Gap of a frustration-free condensate with 3 modes

N bosons with annihilators a, b, c have the Hamiltonian H/N, where H = 3B₁†B₁ + 3B₂†B₂ + B₃†B₃ and
B₁ = a² − 2ab
B₂ = ac − 2b²
B₃ = bc − c²
Bound the least nonzero level Δ as N → ∞.

All bounds are rounded outwards (lower ones down, upper ones up). The percentage width comes from the printed bounds.

H is a sum of positive terms hᵢⱼ, one for each pair of particles. On monomials in the creation operators it acts by differentiation, and is an integer matrix. Two particles: H = [[6,−6], [−12,12]] on a²,ab; H = [[3,−12], [−6,24]] on ac,b²; H = [[1,−2], [−1,2]] on bc,c². So a pair term has norm 27.

Upper bounds. A condensate φ on which every B vanishes has zero energy. Move one boson to an eigenvector of the weighted sum of ∇B∇Bᵀ/|φ|². That state is an eigenstate of H/N up to an error of order 1/√N, so each nonzero eigenvalue x is at least Δ. For example, by amplitudes a:b:c,
2:1:1 has [[15,−36,6], [−36,97,−25], [6,−25,13]]/6, x(6x² − 125x + 159) = 0, so Δ ≤ 1.361.

Lower bounds. H² sums products of pair terms that coincide (≥ 0), share one particle (T) or are disjoint (R ≥ 0). If T + tR ≥ κH for n particles and some fixed t, averaging over the n-subsets of N particles gives T + tR(n − 3)/(N − 3) ≥ κH(N − 2)/(n − 2). For large N the left side is at most H², so Δ ≥ κ/(n − 2). For n = 3, κ is the least generalized eigenvalue away from the zero mode. On the class of connected states on which H acts:
a³,a²b,a²c,ab²,abc,ac²,b³,b²c,bc²,c³: H = [[18,−12,0,0,0,0,0,0,0,0], [−36,30,0,−12,0,0,0,0,0,0], [0,0,12,−12,−6,0,0,0,0,0], [0,−12,−12,48,0,0,0,0,0,0], [0,0,−12,0,16,−2,−36,0,0,0], [0,0,0,0,−1,8,0,−12,0,0], [0,0,0,0,−6,0,72,0,0,0], [0,0,0,0,0,−12,0,26,−2,0], [0,0,0,0,0,0,0,−2,4,−6], [0,0,0,0,0,0,0,0,−2,6]], T = [[432,−360,0,144,0,0,0,0,0,0], [−1080,936,144,−720,0,0,0,0,0,0], [0,144,90,−396,−60,12,216,0,0,0], [432,−720,−396,1512,72,0,0,0,0,0], [0,0,−120,144,246,−42,−2196,24,0,0], [0,0,12,0,−21,42,36,−84,24,0], [0,0,72,0,−366,12,3456,0,0,0], [0,0,0,0,12,−84,0,170,−54,12], [0,0,0,0,0,24,0,−54,20,−42], [0,0,0,0,0,0,0,4,−14,30]], κ = −19.44
That proves nothing.

Lower bounds on Δ as n grows. Knabe's version uses only the n-particle gap ε and the pair term's norm, and the other columns are κ/(n − 2):
n | largest matrix | gap ε of H ≥ | Knabe (ε − 27)/(n − 2) | t = 0 | t = 1 | t = 100 | seconds
3 | 10 | 0.8503 | none | fails (≈ −19) | fails (≈ −19) | fails (≈ −19) | 0.01
4 | 15 | 2.12 | none | fails (≈ −11) | fails (≈ −8.7) | fails (≈ −4.6) | 0.01
5 | 21 | 3.532 | none | fails (≈ −7.5) | fails (≈ −5.2) | 0.767 | 0.01
7 | 36 | 6.373 | none | fails (≈ −4.3) | fails (≈ −2.5) | 1.15 | 0.02
10 | 66 | 10.55 | none | fails (≈ −2.4) | fails (≈ −1.1) | 1.25 | 0.03
15 | 136 | 17.41 | none | fails (≈ −1.1) | fails (≈ −0.17) | 1.301 | 0.07
25 | 351 | 31.06 | 0.176 | fails (≈ −0.16) | 0.483 | 1.329 | 0.7

So 1.329 ≤ Δ ≤ 1.361, a width of 2.4% of the upper bound. A worst state (uncertified) at n = 25, t = 100 has mean composition 65:16:19%, against 67:17:17% (100% in all before rounding) for the best condensate above.